Zero-energy scattering off a soft barrier

(a) In three dimensions H = −∇² + V (ħ²/2m = 1), with V = 24 − 12r² for r < 1 and V = 0 beyond. The regular zero-energy solution with ℓ = 0 has the radial part 1 − a/r outside. Enclose a.
(b) As in (a), with V = 24 − 12r³ in place of 24 − 12r².

Bounds are rounded outwards (lower ones down, upper ones up). Gaps and percentages come from the rounded numbers as printed.

(a) Write that part as f. Then f + Kf = 1, where K takes each rⁿ in Vf to (n + 3 − rⁿ⁺²)/((n + 2)(n + 3)). K is positive for the product (f, g) = ∫Vfg r²dr, and a = (1, (1 + K)⁻¹1). The Born terms are mₖ = (1, Kᵏ1).

m₀ = (1, 1) = 8 − 12/5 = 28/5. As K ≥ 0, a ≤ 28/5 = 5.6.

K1 = 9 − 4r² + 3r⁴/5, so m₁ = (1, K1) = 72 − 204/5 + 312/35 − 4/5 = 1376/35. Schwinger's a ≥ 2(1, g) − (g, (1 + K)g) with constant g gives a ≥ m₀²/(m₀ + m₁) = (28/5)²/(1572/35) = 1372/1965 > 0.698.

m₂ = (K1, K1) = 648 − 540 + 7536/35 − 728/15 + 1656/275 − 108/325 = 4211264/15015. The same step on m₀ − a = (1, K(1 + K)⁻¹1) gives a ≤ m₀ − m₁²/(m₁ + m₂) = 28/5 − (1376/35)²/(4801568/15015) < 0.767.

So 0.698 ≤ a ≤ 0.767, a gap of 9.3% of a itself. Numerically (uncertified) a ≈ 0.7384. On the same scale the lower bound misses it by 5.5%, and the upper bounds 5.600 and 0.767 by 658% and 3.9%. The partial sums of the Born series Σ(−1)ᵏmₖ are 5.60, −33.7 and 247, and it diverges, since its terms have begun to grow.

(b) m₀ = (1, 1) = 8 − 2 = 6. As K ≥ 0, a ≤ 6.

K1 = 48/5 − 4r² + 2r⁵/5, so m₁ = (1, K1) = 384/5 − 96/5 − 96/5 + 36/5 − 24/55 = 2484/55. Schwinger's a ≥ 2(1, g) − (g, (1 + K)g) with constant g gives a ≥ m₀²/(m₀ + m₁) = 6²/(2814/55) = 330/469 > 0.703.

m₂ = (K1, K1) = 18432/25 − 9216/25 − 4608/25 + 384/7 + 3456/25 − 672/25 − 2304/275 + 1056/325 − 3/25 = 8640837/25025. The same step on m₀ − a = (1, K(1 + K)⁻¹1) gives a ≤ m₀ − m₁²/(m₁ + m₂) = 6 − (2484/55)²/(9771057/25025) < 0.776.

So 0.703 ≤ a ≤ 0.776, a gap of 9.8% of a itself. Numerically (uncertified) a ≈ 0.7453. On the same scale the lower bound misses it by 5.7%, and the upper bounds 6.000 and 0.776 by 705% and 4.1%. The partial sums of the Born series Σ(−1)ᵏmₖ are 6.00, −39.2 and 306, and it diverges, since its terms have begun to grow.